# Onsager's bound, improved by the squares of the random-phase approximation: 6 electrons in 6 orbitals of BeN⁺ at 1.27 Å

BeN⁺, with its nuclei 1.27 Å apart along z. We keep 6 electrons in 6 localized ROHF/cc-pVTZ orbitals of the triplet, and freeze the other 4. Filled in the mean field: 1 = sp(N), 2 = σ(Be–N). Half filled: 3 = πx(Be–N), 4 = πy(Be–N). Empty: 5 = σ*(Be–N), 6 = sp(Be). The exchange integrals (pq|pq) listed below are rounded up, to keep the repulsion positive.

H = Σ h_pq E_pq + ½ Σ (pq|rs) (E_pq E_rs − δ_qr E_ps), where E_pq = a†_p↑ a_q↑ + a†_p↓ a_q↓. It is defined by these rounded integrals, in units of 5 millihartree, with h_pq = h_qp and (pq|rs) = (qp|rs) = (rs|pq). Any others are zero.
h11 = −743, h22 = −864, h33 = −719, h44 = −719, h55 = −438, h66 = −366, h12 = −7, h15 = −1, h16 = −34, h25 = 107, h26 = 31, h56 = −45
(11|11) = 146, (11|22) = 117, (11|33) = 115, (11|44) = 115, (11|55) = 78, (11|66) = 46, (22|22) = 152, (22|33) = 126, (22|44) = 126, (22|55) = 94, (22|66) = 58, (33|33) = 124, (33|44) = 112, (33|55) = 84, (33|66) = 52, (44|44) = 124, (44|55) = 84, (44|66) = 52, (55|55) = 71, (55|66) = 57, (66|66) = 85
(12|12) = 16, (13|13) = 9, (14|14) = 9, (15|15) = 3, (16|16) = 2, (23|23) = 23, (24|24) = 23, (25|25) = 15, (26|26) = 2, (34|34) = 6, (35|35) = 6, (36|36) = 1, (45|45) = 6, (46|46) = 1, (56|56) = 5
(11|12) = 12, (11|15) = 1, (11|16) = 9, (11|25) = −21, (11|26) = −5, (11|56) = 6, (22|12) = −14, (22|15) = 1, (22|16) = 7, (22|25) = −27, (22|26) = −9, (22|56) = 8, (33|15) = −1, (33|16) = 6, (33|25) = −21, (33|26) = −6, (33|56) = 7, (44|15) = −1, (44|16) = 6, (44|25) = −21, (44|26) = −6, (44|56) = 7, (55|12) = −7, (55|15) = −1, (55|16) = 2, (55|25) = −10, (55|26) = −3, (55|56) = 4, (66|12) = −7, (66|15) = −4, (66|16) = −2, (66|25) = 2, (66|56) = −7
(12|16) = 1, (12|25) = 1, (12|26) = 2, (12|56) = −1, (13|23) = 5, (13|35) = −2, (14|24) = 5, (14|45) = −2, (15|16) = 1, (15|25) = −3, (15|26) = −1, (16|25) = −3, (16|26) = −1, (16|56) = 1, (23|35) = −3, (24|45) = −3, (25|26) = 3, (25|56) = −2, (35|36) = 1, (45|46) = 1

Proved bounds are rounded outwards, the gaps between them come from the printed numbers, and a number after “at most” is rounded up. Means, estimates and other approximate numbers below are rounded one at a time, so a list of them can miss its exact total in the last digit, and one that shows as zero may just be small. The bounds and gains that are used to compare choices come from unrounded coefficients, so a proof with rounded ones can differ from them. Choices that are combined are tuned again together, so their gains do not simply add.

The aim is to bound the lowest energy E of 6 electrons from below, by writing H as nonnegative operators plus a one-electron operator. Write E12 for E_pq with p = 1 and q = 2, n1 = E11, T12 = E12 + E21 and |A|² = A†A.

## The repulsion as a sum of squares

Measure the densities from their mean-field values: δn1 = n1 − 2, δn2 = n2 − 2, δn3 = n3 − 1, δn4 = n4 − 1, δn5 = n5 and δn6 = n6. Let X_pq be δn_p for p = q and T_pq for p < q, and W = ½ Σ (pq|rs) X_pq X_rs, summed over p ≤ q and r ≤ s. Then H − W = Σ h_pq E_pq + J − S. Here J is the mean field's Hartree potential less its Hartree energy, and S = ½ Σ (pr|rq) E_pq is the self-interaction:
J = −2264 + 756 n1 + 790 n2 + 718 n3 + 718 n4 + 512 n5 + 312 n6 − 4 T12 + 2 T15 + 44 T16 − 138 T25 − 40 T26 + 42 T56
S = 92.5 n1 + 115.5 n2 + 84.5 n3 + 84.5 n4 + 53 n5 + 48 n6 + 2 T12 − T15 + 4.5 T16 − 21.5 T25 − 5 T26 + 1.5 T56

Completing the square in each X in turn (a Cholesky factorization) writes W as a sum of squares of Hermitian operators, whose weights are all positive: δn1 73, δn2 29, δn3 6.9, δn4 6.8, δn5 5.0, δn6 12, T12 1.0, T13 4.5, T14 4.5, T15 0.88, T16 0.35, T23 10, T24 10, T25 2.1, T26 0.053, T34 3.0, T35 2.7, T36 0.41, T45 2.7, T46 0.41, T56 0.40. Dropping W, as Onsager did, leaves
H ≥ −2264 − 79.5 n1 − 189.5 n2 − 85.5 n3 − 85.5 n4 + 21 n5 − 102 n6 − 13 T12 + 2 T15 + 5.5 T16 − 9.5 T25 − 4 T26 − 4.5 T56
A one-electron operator is least when the lowest eigenvectors of its matrix are filled with two electrons each. Its eigenvalues, rounded down, are −191.56, −103.45, −85.5, −85.5, −76.64 and 21.63, so E ≥ −2264 − 2·191.56 − 2·103.45 − 2·85.5 = −3025.02. Here and below, weights and slacks are shown rounded, but the weights' signs and the bounds on the eigenvalues were checked in exact arithmetic.

## A trial state

H is small enough to diagonalize numerically, so we use the ground state and its energy to choose a short trial state, allowing up to seven configurations and 26 determinants in all. For an upper bound, mix these configurations, where |2↑↑↑↓0⟩ means a†_1↑ a†_1↓ a†_2↑ a†_3↑ a†_4↑ a†_5↓ acting on the vacuum, and so on:
φ1 = |22↑↑00⟩
φ2 = |20↑↑20⟩
φ3 = 2|2↑↑↑↓0⟩ − |2↑↑↓↑0⟩ − |2↑↓↑↑0⟩
φ4 = |↑2↑↓↑0⟩ + |↑2↓↑↑0⟩ − 2|↓2↑↑↑0⟩
φ5 = |↑↑↑↑↓↓⟩ − |↑↓↑↑↑↓⟩ − |↓↑↑↑↓↑⟩ + |↓↓↑↑↑↑⟩
φ6 = |↑↓↑↑20⟩ − |↓↑↑↑20⟩
φ7 = |20↑↑↑↓⟩ − |20↑↑↓↑⟩
The determinant |22↑↑00⟩ has the energy −2·743 − 2·864 − 719 − 719 + 146 + 152 + 4·117 + 2·115 + 2·115 + 2·126 + 2·126 + 112 − 2·16 − 9 − 9 − 23 − 23 − 6 = −2912. By the Slater–Condon rules, the lower triangle of ⟨φi|H + 2912|φj⟩ is
φ1: 0
φ2: 15, 507
φ3: −14, 44, 1366
φ4: 10, −2, −74, 876
φ5: −10, −10, −20, −14, 1352
φ6: 6, −22, −4, −8, 38, 802
φ7: 6, −34, 6, −4, 30, −2, 896
Take ψ = 100 φ1 − 3 φ2 + φ3 − φ4 + φ5 − φ6 − φ7. Then ⟨ψ|H + 2912|ψ⟩ = −8929 and ⟨ψ|ψ⟩ = 10029, so E ≤ −2912 − 8929/10029 ≤ −2912.89.

## Where the slack is

Dropping W treats every X as if it could stay at zero. But in |22↑↑00⟩ a transition density T_ia, from an orbital i to an emptier orbital a, has ⟨T_ia²⟩ = n_i − n_a, so the loss should be near ½ Σ (n_i − n_a)(ia|ia) = 0.5·9 + 0.5·9 + 3 + 2 + 0.5·23 + 0.5·23 + 15 + 2 + 0.5·6 + 0.5·1 + 0.5·6 + 0.5·1 = 61. The bounds are in fact about 112.13 apart, of which ⟨W⟩ in ψ is 59.81, and 52.32 is the one-electron operator's mean in ψ above its minimum.

## Squares that nearly vanish on the ground state

The de-excitation E_ia gives zero on the mean-field state, so a square built around it wastes little. With a little T_ia added, w E_ia + c T_ia = (w + c) E_ia + c E_ai has the form of an annihilation operator of the random-phase approximation. For any C = Σ c_pq X_pq and w > 0,
|w E_ia + C|²/w = w E_ai E_ia + ½ (T_ia C + C T_ia) + C²/w + ½ [E_ai − E_ia, C].
The two middle terms come out of W. The commutator is a one-electron operator, by [E_pq, E_rs] = δ_qr E_ps − δ_ps E_rq. The first term has to be paid for by the gap between the two orbitals' levels, which are the coefficients of n_i and n_a in the bound on H above. The operator E_ai E_ia is at most 2, and vanishes if a is empty or i is full, so for any split w = u + v with u, v ≥ 0,
2u (2 − n_i) + 2v n_a − w E_ai E_ia ≥ 0.
Subtracting this from H raises level i by 2u and lowers level a by 2v. For an estimate take C = c T_ia alone. It uses up the term ½ K T_ia² of W, where K = (ia|ia), when c + c²/w = K/2, and its commutator c (n_a − n_i) then gains c for each electron that i has more than a. The levels meet when 2w + 2c reaches their gap Δ, which gives c = KΔ/(2K + 2Δ).

| excitation i → a | K | Δ | c | w | estimated gain |
| --- | --- | --- | --- | --- | --- |
| 1 → 3 | 9 | −6 | none | none | none |
| 1 → 4 | 9 | −6 | none | none | none |
| 1 → 5 | 3 | 100.5 | 1.46 | 48.8 | 2.9 |
| 1 → 6 | 2 | −22.5 | none | none | none |
| 2 → 3 | 23 | 104 | 9.4 | 42.6 | 9.4 |
| 2 → 4 | 23 | 104 | 9.4 | 42.6 | 9.4 |
| 2 → 5 | 15 | 210.5 | 7.001 | 98.2 | 14.0 |
| 2 → 6 | 2 | 87.5 | 1.0 | 42.8 | 2.0 |
| 3 → 5 | 6 | 106.5 | 2.84 | 50.4 | 2.8 |
| 3 → 6 | 1 | −16.5 | none | none | none |
| 4 → 5 | 6 | 106.5 | 2.84 | 50.4 | 2.8 |
| 4 → 6 | 1 | −16.5 | none | none | none |

Excitations that share an orbital have to share its distance from the Fermi level, so begin with the best set that share none, leaving out any that gains under a tenth as much as the largest. That is 2 → 5 alone, for an estimated gain of 14.0. Once T_ia² is used up, W can stay positive only if its other terms with T_ia go too. So each further X_pq enters C with about (ia|pq)/(1 + 2c/w), less whatever any other squares already take of that coupling. Since all the levels have to fit around one Fermi level, we take w and its split into u and v from a numerical optimization of every coefficient, and then tune them to suit this rule for C.

For 2 → 5 take u = 0 and v = 33:
66 n5 − 33 E52E25 ≥ 0
|33 E25 + C25|²/33 ≥ 0, with C25 = 6.29 T25 − 15.2 δn1 − 19.5 δn2 − 15.2 δn3 − 15.2 δn4 − 7.2 δn5 + 1.4 δn6 + 0.7 T12 − 2.2 T15 − 2.2 T16 + 2.2 T26 − 1.4 T56
½ [E52 − E25, C25] = −6.29 n2 + 6.29 n5 + 1.1 T12 + 0.35 T15 − 6.15 T25 + 0.7 T26 + 1.1 T56

Subtract all these nonnegative operators from H. An exact Cholesky factorization confirms that what remains of W is still a sum of squares. Its terms in the T_ia² are roughly
4.5 T13² + 4.5 T14² + 1.4 T15² + 0.85 T16² + 12 T23² + 12 T24² + 0.011 T25² + 0.85 T26² + 3.0 T35² + 0.50 T36² + 3.0 T45² + 0.50 T46²
Dropping it leaves
H ≥ −2264 − 79.5 n1 − 183.21 n2 − 85.5 n3 − 85.5 n4 − 51.29 n5 − 102 n6 − 14.1 T12 + 1.65 T15 + 5.5 T16 − 3.35 T25 − 4.7 T26 − 5.6 T56
Its eigenvalues, rounded down, are −185.37, −103.89, −85.5, −85.5, −76.21 and −50.55, so E ≥ −2264 − 2·185.37 − 2·103.89 − 2·85.5 = −3013.52.

The lower bound is at most 100.63 below the upper bound. Evaluating each nonnegative part in ψ shows where that slack lies.

| part | slack |
| --- | --- |
| the bound on E52E25 | 0.15 |
| the square for 2 → 5 | 2.20 |
| what remains of W | 44.95 |
| the one-electron part | 53.34 |
| rounding of the total and of the rows above | −0.01 |

## What to add next

- A square for another excitation takes its exchange integral out of W, but competes for the same gaps.
- The bound on E_ai E_ia is loose when both electrons have moved from i to a. Squares of pair operators can put that slack to use. A plain square leaves a loss of K − 2c = K²/(K + Δ), which is roughly twice the pair's true correlation energy, so they should win back about half of that.
- Any sum q of the δn is an integer, so q(q + 1) ≥ 0 and q(q − 1) ≥ 0. Subtracting a multiple of the first spends some of W to lower those orbitals' levels, and of the second to raise them, which can leave more room for u and v.
- A leftover term in T_ia lets the one-electron part mix i and a without paying any repulsion. Centring the squares on another density adds that density's potential, which can cancel the term.

With every coefficient optimized numerically, the inequalities used so far would give about −3013.41. The table has a selection of candidates. Of the other excitations, we try only the five with the largest estimated gains. The last column is how much each candidate would add to that, optimized in the same way (computed, not proved).

| candidate | evidence | gain |
| --- | --- | --- |
| a square for 1 → 5 | what remains of W's T15² term is 2.7 in ψ, and level 5 is now 28.2 above level 1 | 1.43 |
| a square for 2 → 3 | what remains of W's T23² term is 11.5 in ψ, and level 3 is now 97.7 above level 2 | 0.94 |
| a square for 2 → 4 | what remains of W's T24² term is 11.5 in ψ, and level 4 is now 97.7 above level 2 | 0.94 |
| a square for 3 → 5 | what remains of W's T35² term is 3.0 in ψ, and level 5 is now 34.2 above level 3 | 0.13 |
| a square for 4 → 5 | what remains of W's T45² term is 3.0 in ψ, and level 5 is now 34.2 above level 4 | 0.13 |
| pair squares for 2 → 5 | ½ K²/(K + Δ) ≈ 0.50 | 0.93 |
| a downward shift of level 1 | now at −79.5 | 11.06 |
| a downward shift of level 3 | now at −85.5 | 0.00 |
| an upward shift of level 3 | now at −85.5 | 0.00 |
| an upward shift of level 6 | now at −102.0 | 3.71 |
| new centres | T16 has the coefficient 5.5, and level 6 is now 22.5 below level 1 | 47.60 |

Go through the best candidates in order of gain, keeping each that still adds enough to those already kept, up to three now and two more in a second and last round. What counts as enough is set afresh in each round, from its best gain and the distance to the upper bound. Take new centres, for a bound of about −2965.81. We also tried a downward shift of level 1 on top of that, but the gain was only 0.78.

After that the others would add: a square for 1 → 5, 2.42; a square for 2 → 3, 5.60; a square for 2 → 4, 5.60; a square for 3 → 5, 1.87; a square for 4 → 5, 1.87; pair squares for 2 → 5, 0.66; a downward shift of level 1, 0.78; a downward shift of level 3, 0.00; an upward shift of level 3, 0.01; an upward shift of level 6, 0.28.

Take a square for 2 → 3 and a square for 2 → 4 as well, for a bound of about −2954.32.

## The improved proof

Start again from Onsager's form of H, with new weights and with operators D in place of the C. The weights are found as before, and the D follow the same rule as the C. With that rule and the rounding, the proof can fall short of the optimized bound.

For 2 → 5 take u = 0 and v = 53.4:
106.8 n5 − 53.4 E52E25 ≥ 0
|53.4 E25 + D25|²/53.4 ≥ 0, with D25 = 6.66 T25 − 16.8 δn1 − 21.6 δn2 − 16.8 δn3 − 16.8 δn4 − 8 δn5 + 1.6 δn6 + 0.8 T12 − 2.4 T15 − 2.4 T16 + 2.4 T26 − 1.6 T56
½ [E52 − E25, D25] = −6.66 n2 + 6.66 n5 + 1.2 T12 + 0.4 T15 − 6.8 T25 + 0.8 T26 + 1.2 T56

For 2 → 3 take u = 10.8 and v = 0:
43.2 − 21.6 n2 − 10.8 E32E23 ≥ 0
|10.8 E23 + D23|²/10.8 ≥ 0, with D23 = 6.98 T23 + 2.2 T13 − 1.3 T35
½ [E32 − E23, D23] = −6.98 n2 + 6.98 n3 − 1.1 T12 + 0.65 T25

For 2 → 4 take u = 12.1 and v = 0:
48.4 − 24.2 n2 − 12.1 E42E24 ≥ 0
|12.1 E24 + D24|²/12.1 ≥ 0, with D24 = 7.2 T24 + 2.3 T14 − 1.4 T45
½ [E42 − E24, D24] = −7.2 n2 + 7.2 n4 − 1.15 T12 + 0.7 T25

To recentre, replace each X by X − x in the D and in what remains of W, and each E_ia in its square by E_ia − x_ia/2. These squares stay nonnegative, and the commutators don't change. The x are tuned numerically along with the weights, and x_ia tends to have the opposite sign to the leftover coefficient of T_ia:
−0.58 for δn1, −0.06 for δn2, 0.24 for δn3, 0.26 for δn4, 0.02 for δn5, 0.12 for δn6, 0.42 for T12, −0.12 for T15, −0.7 for T16, −0.02 for T25, 0.34 for T26, 0.16 for T56
The old squares minus the new ones is linear in the X, and joins the one-electron part. It is Σ (pq|rs) x_pq (X_rs − ½ x_rs) + ½ Σ w x_ia (T_ia − ½ x_ia). That comes to
108.14586 − 28.82 n1 − 17.28 n2 − 12.04 n3 − 11.8 n4 − 5.02 n5 + 4.96 n6 − 0.58 T12 − 2.98 T15 − 4.06 T16 + 6.086 T25 + 2.66 T26 − 1.5 T56

Subtract all these nonnegative operators from H. An exact Cholesky factorization confirms that what remains of W is still a sum of squares. Its terms in the T_ia² are roughly
4.1 T13² + 4.1 T14² + 1.4 T15² + 0.89 T16² + 0.0089 T23² + 0.016 T24² + 0.0094 T25² + 0.89 T26² + 2.8 T35² + 0.50 T36² + 2.8 T45² + 0.50 T46²
Dropping it leaves
H ≥ −2247.45414 − 108.32 n1 − 140.14 n2 − 104.52 n3 − 104.5 n4 − 97.48 n5 − 97.04 n6 − 12.53 T12 − 1.38 T15 + 1.44 T16 + 2.036 T25 − 2.14 T26 − 7.2 T56
Its eigenvalues, rounded down, are −144.57, −104.55, −104.52, −104.5, −104.46 and −89.42, so E ≥ −2247.45414 − 2·144.57 − 2·104.55 − 2·104.52 = −2954.73414.

The lower bound is at most 41.85 below the upper bound. Evaluating each nonnegative part in ψ shows where that slack lies.

| part | slack |
| --- | --- |
| the bound on E52E25 | 0.24 |
| the square for 2 → 5 | 1.45 |
| the bound on E32E23 | 0.06 |
| the square for 2 → 3 | 5.04 |
| the bound on E42E24 | 0.06 |
| the square for 2 → 4 | 4.80 |
| what remains of W | 28.59 |
| the one-electron part | 1.60 |
| rounding of the total and of the rows above | 0.01 |

## Result

So, rounding outwards, −2954.74 ≤ E ≤ −2912.89 is proved for this Hamiltonian. The window is 41.85 wide (about 209 millihartree), against the 0.89 by which the upper bound lies below the mean-field determinant. Diagonalizing in floating point gives E ≈ −2913.06, which isn't part of the proof.

# The same method for 6 electrons in 6 orbitals of BeN⁺ at 1.70 Å

BeN⁺, with its nuclei 1.70 Å apart along z. We keep 6 electrons in 6 localized ROHF/cc-pVTZ orbitals of the triplet, and freeze the other 4. Filled in the mean field: 1 = sp(N), 2 = σ(Be–N). Half filled: 3 = px(N), 4 = py(N). Empty: 5 = σ*(Be–N), 6 = sp(Be). The exchange integrals (pq|pq) listed below are rounded up, to keep the repulsion positive.

H = Σ h_pq E_pq + ½ Σ (pq|rs) (E_pq E_rs − δ_qr E_ps), where E_pq = a†_p↑ a_q↑ + a†_p↓ a_q↓. It is defined by these rounded integrals, in millihartree, with h_pq = h_qp and (pq|rs) = (qp|rs) = (rs|pq). Any others are zero.
h11 = −3753, h22 = −3579, h33 = −3480, h44 = −3480, h55 = −2540, h66 = −1619, h12 = −360, h15 = 7, h16 = −230, h25 = 667, h26 = 171, h56 = −89
(11|11) = 741, (11|22) = 473, (11|33) = 615, (11|44) = 615, (11|55) = 424, (11|66) = 200, (22|22) = 663, (22|33) = 549, (22|44) = 549, (22|55) = 515, (22|66) = 278, (33|33) = 652, (33|44) = 588, (33|55) = 460, (33|66) = 221, (44|44) = 652, (44|55) = 460, (44|66) = 221, (55|55) = 442, (55|66) = 269, (66|66) = 430
(12|12) = 20, (13|13) = 97, (14|14) = 97, (15|15) = 32, (16|16) = 13, (23|23) = 59, (24|24) = 59, (25|25) = 125, (26|26) = 12, (34|34) = 32, (35|35) = 25, (36|36) = 3, (45|45) = 25, (46|46) = 3, (56|56) = 5
(11|12) = 9, (11|15) = 53, (11|16) = 73, (11|25) = −144, (11|26) = −28, (11|56) = 1, (22|12) = 46, (22|15) = −46, (22|16) = 29, (22|25) = −121, (22|26) = −48, (22|56) = −13, (33|12) = 46, (33|15) = −6, (33|16) = 52, (33|25) = −147, (33|26) = −32, (33|56) = −7, (44|12) = 46, (44|15) = −6, (44|16) = 52, (44|25) = −147, (44|26) = −32, (44|56) = −7, (55|12) = 26, (55|15) = −28, (55|16) = 23, (55|25) = −82, (55|26) = −27, (55|56) = −5, (66|12) = −5, (66|15) = −25, (66|16) = −22, (66|25) = 32, (66|26) = 17, (66|56) = −1
(12|15) = −16, (12|16) = 1, (12|25) = −29, (12|26) = −3, (12|56) = −3, (13|23) = 45, (13|35) = −15, (13|36) = 8, (14|24) = 45, (14|45) = −15, (14|46) = 8, (15|16) = 10, (15|25) = −2, (15|26) = 1, (15|56) = 3, (16|25) = −23, (16|26) = −6, (16|56) = −1, (23|35) = −19, (24|45) = −19, (25|26) = 7, (25|56) = 2, (26|56) = 4, (35|36) = −2, (45|46) = −2

The aim is to bound the lowest energy E of 6 electrons from below, by writing H as nonnegative operators plus a one-electron operator.

## The repulsion as a sum of squares

Measure the densities from their mean-field values: δn1 = n1 − 2, δn2 = n2 − 2, δn3 = n3 − 1, δn4 = n4 − 1, δn5 = n5 and δn6 = n6. Then H − W = Σ h_pq E_pq + J − S.
J = −10596 + 3658 n1 + 3370 n2 + 3568 n3 + 3568 n4 + 2798 n5 + 1398 n6 + 202 T12 + 2 T15 + 308 T16 − 824 T25 − 216 T26 − 38 T56
S = 500 n1 + 469 n2 + 434 n3 + 434 n4 + 327 n5 + 233 n6 + 68.5 T12 − 17.5 T15 + 33.5 T16 − 126.5 T25 − 14 T26 + 3.5 T56

Completing the square in each X in turn (a Cholesky factorization) writes W as a sum of squares of Hermitian operators, whose weights are all positive: δn1 371, δn2 181, δn3 37, δn4 36, δn5 17, δn6 113, T12 1.4, T13 49, T14 49, T15 2.1, T16 0.47, T23 19, T24 19, T25 12, T26 0.44, T34 16, T35 9.4, T36 0.89, T45 9.4, T46 0.89, T56 0.34. Dropping W, as Onsager did, leaves
H ≥ −10596 − 595 n1 − 678 n2 − 346 n3 − 346 n4 − 69 n5 − 454 n6 − 226.5 T12 + 26.5 T15 + 44.5 T16 − 30.5 T25 − 31 T26 − 130.5 T56
Its eigenvalues, rounded down, are −866.9, −527.5, −374.2, −346, −346 and −27.6, so E ≥ −10596 − 2·866.9 − 2·527.5 − 2·374.2 = −14133.2.

## A trial state

H is small enough to diagonalize numerically, so we use the ground state and its energy to choose a short trial state, allowing up to seven configurations and 26 determinants in all. For an upper bound, mix these configurations, where |2↑↓↑↑0⟩ means a†_1↑ a†_1↓ a†_2↑ a†_3↓ a†_4↑ a†_5↑ acting on the vacuum, and so on:
φ1 = |22↑↑00⟩
φ2 = |20↑↑20⟩
φ3 = |2↑↑↑↓0⟩ − |2↑↑↓↑0⟩ − |2↑↓↑↑0⟩ + |2↓↑↑↑0⟩
φ4 = |↑↓↑↑20⟩ − |↓↑↑↑20⟩
φ5 = |02↑↑20⟩
φ6 = |↑↓↑↑↑↓⟩ − |↑↓↑↑↓↑⟩ − |↓↑↑↑↑↓⟩ + |↓↑↑↑↓↑⟩
φ7 = |20↑↑↑↓⟩ − |20↑↑↓↑⟩
The determinant |22↑↑00⟩ has the energy −2·3753 − 2·3579 − 3480 − 3480 + 741 + 663 + 4·473 + 2·615 + 2·615 + 2·549 + 2·549 + 588 − 2·20 − 97 − 97 − 59 − 59 − 32 = −13468. By the Slater–Condon rules, the lower triangle of ⟨φi|H + 13468|φj⟩ is
φ1: 0
φ2: 125, 1349
φ3: −76, 76, 2384
φ4: 4, −500, −60, 2540
φ5: 32, 20, 0, −426, 1609
φ6: 44, 34, 32, −506, −14, 4688
φ7: 14, −228, 0, −14, 0, −1116, 2434
Take ψ = 100 φ1 − 11 φ2 + 3 φ3 − 3 φ4 − 3 φ5 − 2 φ6 − 2 φ7. Then ⟨ψ|H + 13468|ψ⟩ = −182426 and ⟨ψ|ψ⟩ = 10208, so E ≤ −13468 − 182426/10208 ≤ −13485.8.

## Where the slack is

Dropping W treats every X as if it could stay at zero. But in |22↑↑00⟩ a transition density T_ia, from an orbital i to an emptier orbital a, has ⟨T_ia²⟩ = n_i − n_a, so the loss should be near ½ Σ (n_i − n_a)(ia|ia) = 0.5·97 + 0.5·97 + 32 + 13 + 0.5·59 + 0.5·59 + 125 + 12 + 0.5·25 + 0.5·3 + 0.5·25 + 0.5·3 = 366. The bounds are in fact about 647.4 apart, of which ⟨W⟩ in ψ is 333.0, and 314.4 is the one-electron operator's mean in ψ above its minimum.

## Squares that nearly vanish on the ground state

| excitation i → a | K | Δ | c | w | estimated gain |
| --- | --- | --- | --- | --- | --- |
| 1 → 3 | 97 | 249 | 35 | 90 | 35 |
| 1 → 4 | 97 | 249 | 35 | 90 | 35 |
| 1 → 5 | 32 | 526 | 15 | 248 | 30 |
| 1 → 6 | 13 | 141 | 6 | 65 | 12 |
| 2 → 3 | 59 | 332 | 25 | 141 | 25 |
| 2 → 4 | 59 | 332 | 25 | 141 | 25 |
| 2 → 5 | 125 | 609 | 52 | 253 | 104 |
| 2 → 6 | 12 | 224 | 5.7 | 106 | 11 |
| 3 → 5 | 25 | 277 | 11.47 | 127 | 11 |
| 3 → 6 | 3 | −108 | none | none | none |
| 4 → 5 | 25 | 277 | 11.47 | 127 | 11 |
| 4 → 6 | 3 | −108 | none | none | none |

Excitations that share an orbital have to share its distance from the Fermi level, so begin with the best set that share none, leaving out any that gains under a tenth as much as the largest. That is 1 → 3 and 2 → 5, for an estimated gain of 139. Once T_ia² is used up, W can stay positive only if its other terms with T_ia go too. So each further X_pq enters C with about (ia|pq)/(1 + 2c/w), less whatever any other squares already take of that coupling.

For 1 → 3 take u = 4 and v = 0:
16 − 8 n1 − 4 E31E13 ≥ 0
|4 E13 + C13|²/4 ≥ 0, with C13 = 12 T13 + 6.4 T23 − 2.1 T35 + 1.1 T36
½ [E31 − E13, C13] = −12 n1 + 12 n3 − 3.2 T12 + 1.05 T15 − 0.55 T16

For 2 → 5 take u = 0 and v = 24:
48 n5 − 24 E52E25 ≥ 0
|24 E25 + C25|²/24 ≥ 0, with C25 = 28.5 T25 − 42.6 δn1 − 35.8 δn2 − 43.5 δn3 − 43.5 δn4 − 24.3 δn5 + 9.5 δn6 − 8.6 T12 − 0.6 T15 − 6.8 T16 + 2.1 T26 + 0.6 T56
½ [E52 − E25, C25] = −28.5 n2 + 28.5 n5 + 0.3 T12 − 4.3 T15 − 5.75 T25 − 0.3 T26 + 1.05 T56

Subtract all these nonnegative operators from H. An exact Cholesky factorization confirms that what remains of W is still a sum of squares. Its terms in the T_ia² are roughly
0.50 T13² + 49 T14² + 16 T15² + 4.6 T16² + 19 T23² + 30 T24² + 0.16 T25² + 5.8 T26² + 11 T35² + 1.2 T36² + 13 T45² + 1.5 T46²
Dropping it leaves
H ≥ −10612 − 575 n1 − 649.5 n2 − 358 n3 − 346 n4 − 145.5 n5 − 454 n6 − 223.6 T12 + 29.75 T15 + 45.05 T16 − 24.75 T25 − 30.7 T26 − 131.55 T56
Its eigenvalues, rounded down, are −839.1, −531, −358.2, −358, −346 and −96, so E ≥ −10612 − 2·839.1 − 2·531 − 2·358.2 = −14068.6.

The lower bound is at most 582.8 below the upper bound.

| part | slack |
| --- | --- |
| the bound on E31E13 | 0.0 |
| the square for 1 → 3 | 46.9 |
| the bound on E52E25 | 1.0 |
| the square for 2 → 5 | 44.9 |
| what remains of W | 174.7 |
| the one-electron part | 315.1 |
| rounding of the total and of the rows above | 0.2 |

## What to add next

With every coefficient optimized numerically, the inequalities used so far would give about −14065.8. The table has a selection of candidates. Of the other excitations, we try only the five with the largest estimated gains. The last column is how much each candidate would add to that, optimized in the same way (computed, not proved).

| candidate | evidence | gain |
| --- | --- | --- |
| a square for 1 → 4 | what remains of W's T14² term is 49 in ψ, and level 4 is now 229 above level 1 | 16.1 |
| a square for 1 → 5 | what remains of W's T15² term is 30 in ψ, and level 5 is now 430 above level 1 | 7.5 |
| a square for 1 → 6 | what remains of W's T16² term is 9 in ψ, and level 6 is now 121 above level 1 | 1.5 |
| a square for 2 → 3 | what remains of W's T23² term is 19 in ψ, and level 3 is now 292 above level 2 | 2.2 |
| a square for 2 → 4 | what remains of W's T24² term is 30 in ψ, and level 4 is now 304 above level 2 | 18.9 |
| pair squares for 2 → 5 | ½ K²/(K + Δ) ≈ 10.6 | 10.2 |
| a downward shift of level 3 | now at −358 | 0.0 |
| an upward shift of level 3 | now at −358 | 0.0 |
| a downward shift of level 4 | now at −346 | 7.6 |
| an upward shift of level 6 | now at −454 | 10.9 |
| new centres | T16 has the coefficient 45, and level 6 is now 121 above level 1 | 286.1 |

Take new centres, for a bound of about −13779.7.

After that the others would add: a square for 1 → 4, 16.0; a square for 1 → 5, 14.3; a square for 1 → 6, 9.5; a square for 2 → 3, 4.5; a square for 2 → 4, 13.4; pair squares for 2 → 5, 11.6; a downward shift of level 3, 0.0; an upward shift of level 3, 0.9; a downward shift of level 4, 1.4; an upward shift of level 6, 1.3. None of these is much more than a tenth of the distance to the upper bound, so stop there.

## The improved proof

Start again from Onsager's form of H, with new weights and with operators D in place of the C.

For 1 → 3 take u = 22 and v = 0:
88 − 44 n1 − 22 E31E13 ≥ 0
|22 E13 + D13|²/22 ≥ 0, with D13 = 23.4 T13 + 14.4 T23 − 4.8 T35 + 2.6 T36
½ [E31 − E13, D13] = −23.4 n1 + 23.4 n3 − 7.2 T12 + 2.4 T15 − 1.3 T16

For 2 → 5 take u = 4 and v = 82:
16 − 8 n2 + 164 n5 − 86 E52E25 ≥ 0
|86 E25 + D25|²/86 ≥ 0, with D25 = 41.9 T25 − 72.9 δn1 − 61.2 δn2 − 74.4 δn3 − 74.4 δn4 − 41.5 δn5 + 16.2 δn6 − 14.7 T12 − T15 − 11.6 T16 + 3.5 T26 + T56
½ [E52 − E25, D25] = −41.9 n2 + 41.9 n5 + 0.5 T12 − 7.35 T15 − 9.85 T25 − 0.5 T26 + 1.75 T56

To recentre, replace each X by X − x in the D and in what remains of W, and each E_ia in its square by E_ia − x_ia/2. The x are tuned numerically along with the weights, and x_ia tends to have the opposite sign to the leftover coefficient of T_ia:
−0.14 for δn1, −0.1 for δn2, 0.14 for δn3, −0.22 for δn4, 0.1 for δn5, 0.22 for δn6, 0.22 for T12, −0.24 for T15, −0.54 for T16, 0.48 for T26, 0.26 for T56
The old squares minus the new ones is linear in the X, and joins the one-electron part. It is Σ (pq|rs) x_pq (X_rs − ½ x_rs) + ½ Σ w x_ia (T_ia − ½ x_ia). That comes to
737.0416 − 177.18 n1 − 84.7 n2 − 118.16 n3 − 141.2 n4 − 58.52 n5 + 72.7 n6 − 2.56 T12 − 25.98 T15 − 32.16 T16 + 53.26 T25 + 21.46 T26 + 3.38 T56

Subtract all these nonnegative operators from H. An exact Cholesky factorization confirms that what remains of W is still a sum of squares. Its terms in the T_ia² are roughly
0.21 T13² + 49 T14² + 16 T15² + 4.9 T16² + 20 T23² + 30 T24² + 0.19 T25² + 5.9 T26² + 11 T35² + 1.2 T36² + 13 T45² + 1.5 T46²
Dropping it leaves
H ≥ −9962.9584 − 704.78 n1 − 712.8 n2 − 487.56 n3 − 487.2 n4 − 333.42 n5 − 381.3 n6 − 222.36 T12 + 5.47 T15 + 13.64 T16 + 32.61 T25 − 9.04 T26 − 128.87 T56
Its eigenvalues, rounded down, are −932.6, −488.9, −487.6, −487.5, −487.2 and −223.5, so E ≥ −9962.9584 − 2·932.6 − 2·488.9 − 2·487.6 = −13781.1584.

The lower bound is at most 295.4 below the upper bound.

| part | slack |
| --- | --- |
| the bound on E31E13 | 0.2 |
| the square for 1 → 3 | 35.0 |
| the bound on E52E25 | 3.7 |
| the square for 2 → 5 | 27.8 |
| what remains of W | 212.5 |
| the one-electron part | 16.2 |

## Result

So, rounding outwards, −13781.2 ≤ E ≤ −13485.8 is proved for this Hamiltonian. The window is 295.4 millihartree wide, against the 17.8 by which the upper bound lies below the mean-field determinant. Diagonalizing in floating point gives E ≈ −13492.3, which isn't part of the proof.